Cutting as-indacene into fragments: lower bounds in the extended Hubbard model

The molecule is C₁₂H₈, with the SMILES C1=CC2=CC=C3C=CC=C3C2=C1. Its 12 carbons, numbered in that order, have one π orbital each, and the 14 bonds are 1–2–…–12, 1–12, 3–11 and 6–10. The Hamiltonian is H = −Σ tᵢⱼhᵢⱼ + U Σ nᵢ↑nᵢ↓ + V Σ (nᵢ − 1)(nⱼ − 1), where hᵢⱼ = Σσ (c†ᵢσ cⱼσ + h.c.) hops along a bond. The hopping tᵢⱼ is 0.9 on 3–11 and 6–10, and 1 on the other bonds, with U = 12 and V = 1 on the bonds.

We bound E₀, the lowest energy of this finite lattice model with 12 π electrons, using interacting pieces of at most six atoms.

Bounds are rounded outwards (lower ones down, upper ones up, after a tiny safety margin that can shift even round values). Gaps and percentages come from the printed numbers.

From above, the best determinant found, which breaks spin symmetry with |n↑ − n↓| up to 0.97, gives −2.171 and a Lanczos vector of spin 0 over 853,776 determinants gives E₀ ≤ −3.071, with a hopping energy of −5.96. For a lower bound, put xᵢ = nᵢ − 1 and qᵢ = xᵢ²/2. Since Σxᵢ = 0, the on-site terms equal 12Σqᵢ, and any multiple μΣxᵢ can be subtracted. If H is cut into pieces, E₀ is at least the sum of their lowest eigenvalues, each taken over all electron numbers N and spins S (Anderson's bound).

Start with the bonds. Each term is shared equally among those of the 14 pieces that contain it. Here μ = 0. Like pieces share a row.

piece | how many | N, S | energy ≥
−h₁₂ + 6(q₁ + q₂) + x₁x₂ | 5 | 2, 0 | −0.70157
−h₂₃ + 6q₂ + 4q₃ + x₂x₃ | 6 | 2, 0 | −0.82843
−0.9h₃,₁₁ + 4(q₃ + q₁₁) + x₃x₁₁ | 2 | 2, 0 | −0.84308
−h₁₀,₁₁ + 4(q₁₀ + q₁₁) + x₁₀x₁₁ | 1 | 2, 0 | −1.00001

So E₀ ≥ −5×0.70157 − 6×0.82843 − 2×0.84308 − 1.00001 = −11.16460. The pieces' ground states disagree: ⟨q₁₀⟩ is 0.073 in {9, 10} but 0.100 in {10, 11} (the symmetry-averaged trial state has 0.025). Moving a little of a term to the piece where it contributes the higher energy raises the sum.

The next table tunes the shares, then adds a free-electron piece that spans the whole graph (its minimum is −Σ|one-electron levels|), and then lets overlapping pieces trade terms Sᵢ·Sⱼ, xᵢxⱼ and longer hops that cancel in the sum. Each entry has its own tuned μ.

pieces | how many | atoms in each | equal | tuned | free piece | trades | gap/hopping energy | seconds
bonds | 14 | 2 | −11.165 | −11.035 | −10.371 | −10.371 | 122% | 0.7
stars (an atom and its neighbours) | 12 | 3–4 | −5.753 | −4.049 | −4.049 | −4.036 | 16% | 3.7
connected triples | 20 | 3 | −6.464 | −4.902 | −4.902 | −4.894 | 31% | 6.4
pentagons and hexagons | 3 | 5–6 | −4.377 | −4.311 | −4.311 | −4.303 | 21% | 4.7
connected sets of four | 33 | 4 | −6.206 | −3.832 | −3.832 | −3.502 | 7.2% | 29
bonds with all their neighbours | 14 | 4–6 | −5.350 | −3.646 | −3.646 | −3.345 | 4.6% | 40

For the bonds with all their neighbours, the three steps remove 75%, 0% and 13% of the equal shares' gap. The stars end above the pentagons and hexagons, although the latter have up to six atoms.

Here is a whole certificate on the bonds with all their neighbours, with the shares from the column “tuned” rounded. Here μ = 0. Copies are images under the symmetry (1↔8, 2↔7, 3↔6, 4↔5, 9↔12, 10↔11). A piece's slack is its mean in the symmetry-averaged trial state less its bound.

piece | copies | N, S | energy ≥ | slack
−0.21(h₁₂ + h₃₄) − 0.48h₂₃ − 0.19h₃,₁₁ + 0.24q₁ + 5.69q₂ + 4.77q₃ + 0.43q₄ − 0.02q₁₁ + 0.66x₁x₂ + 0.12x₂x₃ + 0.32x₃x₄ + 0.04x₃x₁₁ | 2 | 5, 1/2 | −0.280 | 0.048
−0.5h₁₂ − 0.32h₁,₁₂ − 0.18h₂₃ + 6.03q₁ + 5.24q₂ − 0.06q₃ + 0.36q₁₂ + 0.45x₁x₂ − 0.18x₁x₁₂ + 0.54x₂x₃ | 2 | 4, 0 | −0.281 | 0.038
−0.29h₁₂ − 0.44h₁,₁₂ − 0.17h₁₁,₁₂ + 5.53q₁ + 0.33q₂ − 0.06q₁₁ + 4.64q₁₂ − 0.11x₁x₂ + 0.42(x₁x₁₂ + x₁₁x₁₂) | 2 | 4, 0 | −0.252 | 0.034
−0.24h₁,₁₂ − 0.25h₃,₁₁ − 0.26h₁₀,₁₁ − 0.6h₁₁,₁₂ + 0.2q₁ + 0.12q₃ + 0.25q₁₀ + 6.37q₁₁ + 6.58q₁₂ + 0.76x₁x₁₂ + 0.3x₃x₁₁ + 0.4x₁₀x₁₁ + 0.08x₁₁x₁₂ | 2 | 5, 1/2 | −0.349 | 0.065
−0.33h₂₃ − 0.68h₃₄ − 0.28h₃,₁₁ − 0.38h₄₅ + 0.73q₂ + 6.92q₃ + 8.5q₄ + 0.37q₅ − 0.03q₁₁ + 0.31x₂x₃ + 0.48x₃x₄ + 0.13x₃x₁₁ + 0.42x₄x₅ | 2 | 5, 1/2 | −0.437 | 0.067
−0.01(h₂₃ + h₃,₁₁ + h₁₀,₁₁ + h₁₁,₁₂) + 0.01(q₂ + q₄) + 0.16q₃ + 0.18q₁₁ + 0.02q₁₂ + 0.03(x₂x₃ + x₃x₄) + 0.02(x₁₀x₁₁ + x₁₁x₁₂) | 2 | 6, 0 or 6, 1 | −0.016 | 0.007
−0.11(h₃₄ + h₅₆) − 0.24h₄₅ + 0.04(q₃ + q₆) + 2.69(q₄ + q₅) + 0.17(x₃x₄ + x₅x₆) + 0.16x₄x₅ | 1 | 4, 0 | −0.129 | 0.015
−0.17(h₃,₁₁ + h₆,₁₀) − 0.22(h₉,₁₀ + h₁₁,₁₂) − 0.46h₁₀,₁₁ + 0.05(q₃ + q₆) + 0.4(q₉ + q₁₂) + 5.31(q₁₀ + q₁₁) + 0.53(x₃x₁₁ + x₆x₁₀) + 0.48(x₉x₁₀ + x₁₁x₁₂) + 0.16x₁₀x₁₁ | 1 | 6, 0 | −0.303 | 0.059

So E₀ ≥ −2×0.280 − 2×0.281 − 2×0.252 − 2×0.349 − 2×0.437 − 2×0.016 − 0.129 − 0.303 = −3.662. The slacks of all copies add up to 0.592, which is this certificate's gap up to rounding, and 23% of that lies in the piece on {2, 3, 4, 5, 11} and its image. The best entry in the table of all the cuts gives −3.345 ≤ E₀ ≤ −3.071.